Bazley's projection for a perturbed oscillator in two dimensions

(a) A particle in two dimensions has H = −∇² + V with V = V₀ + P, V₀ = r²/4 and P = 4/(r² + 1) (ħ²/2m = 1). E₀ is its lowest energy with angular momentum ℓ = 2. Bound E₀ from below using only matrix elements of 1/P.
(b) As in (a), with V₀ = r².

Bounds are rounded outwards (lower ones down, upper ones up). Gaps and percentages come from the rounded numbers as printed.

(a) Writing ψ = r²e^(2iθ)f(r) makes f a radial function in 6 dimensions, with ∇²f = f″ + 5f′/r and weight r⁵.

With V₀ alone the levels are eₙ = (1/2)(4n + 6), so E₀ ≥ 3. As P > 0, Cauchy–Schwarz gives P ≥ Σ|φᵢ⟩(M⁻¹)ᵢⱼ⟨φⱼ| over the first few eigenfunctions, with Mᵢⱼ = (φᵢ, φⱼ/P). This leaves all other levels unmoved. Here 1/P = r²/4 + 1/4. In units of ‖φ₀‖², integrals are averages over e^(−r²/2), with ⟨rⁿ⁺²⟩/⟨rⁿ⟩ = n + 6.

Start with φ₀ = e^(−r²/4):
  M₀₀ = ⟨1/4 + r²/4⟩ = 1/4 + 3/2 = 7/4
The lowest level moves to 3 + 4/7 = 25/7, which is under e₁ = 5 and so bounds E₀.

Add φ₁ = (1 − r²/6)e^(−r²/4), of energy 5 and squared norm 1/3:
  M₀₁ = ⟨1/4 + 5r²/24 − r⁴/24⟩ = 1/4 + 5/4 − 2 = −1/2
  M₁₁ = ⟨1/4 + r²/6 − 11r⁴/144 + r⁶/144⟩ = 1/4 + 1 − 11/3 + 10/3 = 11/12
On this span the operator is diag(e) + M⁻¹diag(‖φ‖²) = [[239/65, 8/65], [24/65, 353/65]]. Its characteristic equation 65E² − 592E + 1295 = 0 has no root below 3.651, which is under e₂ = 7 and so bounds E₀.

Add φ₂ = (1 − r²/3 + r⁴/48)e^(−r²/4), of energy 7 and squared norm 1/6:
  M₀₂ = ⟨1/4 + r²/6 − 5r⁴/64 + r⁶/192⟩ = 1/4 + 1 − 15/4 + 5/2 = 0
  M₁₂ = ⟨1/4 + r²/8 − 61r⁴/576 + 7r⁶/384 − r⁸/1152⟩ = 1/4 + 3/4 − 61/12 + 35/4 − 5 = −1/3
  M₂₂ = ⟨1/4 + r²/12 − 37r⁴/288 + 5r⁶/144 − 31r⁸/9216 + r¹⁰/9216⟩ = 1/4 + 1/2 − 37/6 + 50/3 − 155/8 + 35/4 = 5/8
On this span the operator is diag(e) + M⁻¹diag(‖φ‖²) = [[2785/751, 120/751, 32/751], [360/751, 4175/751, 112/751], [192/751, 224/751, 5517/751]]. Its characteristic equation 751E³ − 12477E² + 66513E − 113155 = 0 has no root below 3.6664, which is under e₃ = 9 and so bounds E₀.

Upper bound. Take f = (1 + r²)φ with φ = e^(−r²/3), where the prefactor cancels the denominator of P. Averaging over the normalized φ², ⟨rⁿ⁺²⟩/⟨rⁿ⟩ = 3(n + 6)/4, so ⟨r²⟩ = 9/2, ⟨r⁴⟩ = 27 and ⟨r⁶⟩ = 405/2. Then
  norm = ⟨r⁴ + 2r² + 1⟩ = 27 + 9 + 1 = 37
  kinetic = ⟨4r⁶/9 − 16r⁴/9 + 16r²/9⟩ = 90 − 48 + 8 = 50
  potential = ⟨r⁶/4 + r⁴/2 + 17r²/4 + 4⟩ = 405/8 + 27/2 + 153/8 + 4 = 349/4
and E₀ ≤ (50 + 349/4)/37 = 549/148 < 3.7095.

So 3.6664 ≤ E₀ ≤ 3.7095, a gap of 6.4% of the shift that P causes (0.674). Numerically (uncertified) E₀ ≈ 3.67358. On the same scale the lower bounds 3.0000, 3.5714, 3.6510 and 3.6664 miss it by 100%, 15%, 3.4% and 1.1%, and the upper by 5.3%.

(b) With V₀ alone the levels are eₙ = 4n + 6, so E₀ ≥ 6. Here 1/P = r²/4 + 1/4. In units of ‖φ₀‖², integrals are averages over e^(−r²), with ⟨rⁿ⁺²⟩/⟨rⁿ⟩ = (n + 6)/2.

Start with φ₀ = e^(−r²/2):
  M₀₀ = ⟨1/4 + r²/4⟩ = 1/4 + 3/4 = 1
The lowest level moves to 6 + 1 = 7, which is under e₁ = 10 and so bounds E₀.

Add φ₁ = (1 − r²/3)e^(−r²/2), of energy 10 and squared norm 1/3:
  M₀₁ = ⟨1/4 + r²/6 − r⁴/12⟩ = 1/4 + 1/2 − 1 = −1/4
  M₁₁ = ⟨1/4 + r²/12 − 5r⁴/36 + r⁶/36⟩ = 1/4 + 1/4 − 5/3 + 5/3 = 1/2
On this span the operator is diag(e) + M⁻¹diag(‖φ‖²) = [[50/7, 4/21], [4/7, 226/21]]. Its characteristic equation 21E² − 376E + 1612 = 0 has no root below 7.113, which is under e₂ = 14 and so bounds E₀.

Add φ₂ = (1 − 2r²/3 + r⁴/12)e^(−r²/2), of energy 14 and squared norm 1/6:
  M₀₂ = ⟨1/4 + r²/12 − 7r⁴/48 + r⁶/48⟩ = 1/4 + 1/4 − 7/4 + 5/4 = 0
  M₁₂ = ⟨1/4 − 25r⁴/144 + 5r⁶/72 − r⁸/144⟩ = 1/4 − 25/12 + 25/6 − 5/2 = −1/6
  M₂₂ = ⟨1/4 − r²/12 − 13r⁴/72 + r⁶/8 − 5r⁸/192 + r¹⁰/576⟩ = 1/4 − 1/4 − 13/6 + 15/2 − 75/8 + 35/8 = 1/3
On this span the operator is diag(e) + M⁻¹diag(‖φ‖²) = [[122/17, 4/17, 1/17], [12/17, 186/17, 4/17], [6/17, 8/17, 497/34]]. Its characteristic equation 34E³ − 1113E² + 11664E − 38908 = 0 has no root below 7.1312, which is under e₃ = 18 and so bounds E₀.

Upper bound. Take f = (1 + r²)φ with φ = e^(−2r²/3), where the prefactor cancels the denominator of P. Averaging over the normalized φ², ⟨rⁿ⁺²⟩/⟨rⁿ⟩ = 3(n + 6)/8, so ⟨r²⟩ = 9/4, ⟨r⁴⟩ = 27/4 and ⟨r⁶⟩ = 405/16. Then
  norm = ⟨r⁴ + 2r² + 1⟩ = 27/4 + 9/2 + 1 = 49/4
  kinetic = ⟨16r⁶/9 − 16r⁴/9 + 4r²/9⟩ = 45 − 12 + 1 = 34
  potential = ⟨r⁶ + 2r⁴ + 5r² + 4⟩ = 405/16 + 27/2 + 45/4 + 4 = 865/16
and E₀ ≤ (34 + 865/16)/(49/4) = 1409/196 < 7.1888.

So 7.1312 ≤ E₀ ≤ 7.1888, a gap of 5.1% of the shift that P causes (1.14). Numerically (uncertified) E₀ ≈ 7.13792. On the same scale the lower bounds 6.0000, 7.0000, 7.1130 and 7.1312 miss it by 100%, 12%, 2.2% and 0.59%, and the upper by 4.5%.